A one-dimensional mixture of three Bose gases and one Fermi gas with contact repulsion

Spinless particles fill an infinite line, with ħ = 1, total density 1 and pair potentials λc δ(x − x′). We bound the ground-state energy per particle, E, at λ = 0.02, 0.2, 1 and 5.

Species | Density | Mass | c with A | c with B | c with C | c with D
A (boson) | 0.1 | 1 | 4 | 3 | 4 | 0
B (boson) | 0.1 | 1 | 3 | 8 | 7 | 1
C (boson) | 0.5 | 1 | 4 | 7 | 8 | 1
D (fermion) | 0.3 | 1 | 0 | 1 | 1 | –

Bounds on E and e(γ) are rounded outwards (lower ones down, upper ones up). Gaps come from the printed numbers.

A Lieb–Liniger gas of density n, inverse mass μ and coupling g has the energy density μn³e(γ)/2, with γ = g/(μn). Here e rises from γ at weak coupling to π²/3, and is enclosed from its integral equation, at the unrounded γ. The lowest state of any symmetry is bosonic, so this is a lower bound for any set of species that share μ and g. Split H into such pieces, where the μ's of those that hold a species add to at most its 1/mass, and the g's of those that hold a pair to at most its λc. The pieces' energies add to a lower bound. Like fermions never meet, so their coupling counts as ∞.

λ | Piece | n | μ | g | γ | e(γ) ≥ | Energy
0.02 | ABC | 0.7 | 0.46 | 0.06 | 0.186 | 0.15444 | 0.012184
0.02 | BCD | 0.9 | 0.025 | 0.02 | 0.889 | 0.58352 | 0.005317
0.02 | AC | 0.6 | 0.13 | 0.02 | 0.256 | 0.20554 | 0.002886
0.02 | BC | 0.6 | 0.385 | 0.06 | 0.260 | 0.20790 | 0.008644
0.02 | B | 0.1 | 0.13 | 0.02 | 1.54 | 0.87784 | 0.000057
0.02 | D | 0.3 | 0.975 | ∞ | ∞ | 3.2898 | 0.043302
So E ≥ 0.07239.
0.2 | ABC | 0.7 | 0.42 | 0.6 | 2.04 | 1.064 | 0.07664
0.2 | BCD | 0.9 | 0.13 | 0.2 | 1.71 | 0.9447 | 0.04476
0.2 | AC | 0.6 | 0.12 | 0.2 | 2.78 | 1.292 | 0.01674
0.2 | BC | 0.6 | 0.327 | 0.6 | 3.06 | 1.367 | 0.04828
0.2 | B | 0.1 | 0.123 | 0.2 | 16.3 | 2.617 | 0.00016
0.2 | D | 0.3 | 0.87 | ∞ | ∞ | 3.289 | 0.03863
So E ≥ 0.2252.
1 | ABC | 0.7 | 0.47 | 3 | 9.12 | 2.244 | 0.1809
1 | BCD | 0.9 | 0.26 | 1 | 4.27 | 1.638 | 0.1552
1 | AC | 0.6 | 0.068 | 0.978 | 24.0 | 2.805 | 0.0206
1 | BC | 0.6 | 0.202 | 3 | 24.8 | 2.819 | 0.0615
1 | A | 0.1 | 0.462 | 0.022 | 0.476 | 0.3512 | 0.0001
1 | B | 0.1 | 0.068 | 1 | 147 | 3.202 | 0.0001
1 | D | 0.3 | 0.74 | ∞ | ∞ | 3.289 | 0.0329
So E ≥ 0.451. Unused coupling: AC 0.022, CC 0.022.
5 | ABC | 0.7 | 0.35 | 15 | 61.2 | 3.085 | 0.185
5 | BCD | 0.9 | 0.649 | 5 | 8.56 | 2.197 | 0.520
5 | A | 0.1 | 0.65 | 5 | 76.9 | 3.125 | 0.001
5 | B | 0.1 | 0.001 | 20 | 200000 | 3.288 | 2×10⁻⁶
5 | C | 0.5 | 0.001 | 20 | 40000 | 3.288 | 0.0002
5 | D | 0.3 | 0.351 | ∞ | ∞ | 3.289 | 0.016
So E ≥ 0.72. Unused coupling: AC 5, BC 15.

From above, a group of species shares one Lieb–Liniger wavefunction, with μ averaged over its particles and g over its pairs. Groups that overlap are independent, and add the mean field λc n n′ for each two of their species. Separate domains divide the line; n is then the density inside one, and its energy is weighted by its share.

λ | Group | Domain (share) | n | μ | g | γ | e(γ) ≤ | Energy
0.02 | ABC | 1 (1) | 0.7 | 1 | 164/1225 | 0.191 | 0.15813 | 0.027119
0.02 | D | 1 (1) | 0.3 | 1 | ∞ | ∞ | 3.2899 | 0.044414
Mean field adds 0.003600, so E ≤ 0.07514.
0.2 | ABC | 1 (1) | 0.7 | 1 | 328/245 | 1.91 | 1.0197 | 0.17488
0.2 | D | 1 (1) | 0.3 | 1 | ∞ | ∞ | 3.2899 | 0.04441
Mean field adds 0.03600, so E ≤ 0.2553.
1 | ABC | 1 (1) | 0.7 | 1 | 328/49 | 9.56 | 2.279 | 0.3908
1 | D | 1 (1) | 0.3 | 1 | ∞ | ∞ | 3.290 | 0.0444
Mean field adds 0.1800, so E ≤ 0.616.
5 | A | 1 (0.35) | 2/7 | 1 | 20 | 70.0 | 3.110 | 0.013
5 | D | 1 (0.35) | 6/7 | 1 | ∞ | ∞ | 3.290 | 0.363
5 | BC | 2 (0.65) | 12/13 | 1 | 695/18 | 41.8 | 2.998 | 0.766
So E ≤ 1.15.

Method | λ = 0.02 | λ = 0.2 | λ = 1 | λ = 5
E ≥, pieces of one species (0.09 s per λ) | 0.06074 | 0.1344 | 0.210 | 0.24
E ≥, pieces of up to two species (0.08 s) | 0.06844 | 0.1948 | 0.367 | 0.52
E ≥, pieces of up to three species (0.1 s) | 0.07239 | 0.2252 | 0.451 | 0.72
E ≥, pieces of up to four species (0.1 s) | 0.07239 | 0.2252 | 0.451 | 0.72
E ≤, all independent | 0.07595 | 0.2865 | 0.971 | 4.05
E ≤, one group | 1.64494 | 1.6450 | 1.645 | 1.65
E ≤, all apart | 0.19620 | 0.6196 | 1.174 | 1.53
E ≤, best grouping | 0.07514 | 0.2553 | 0.616 | 1.15
best gap/upper bound | 3.7% | 12% | 27% | 37%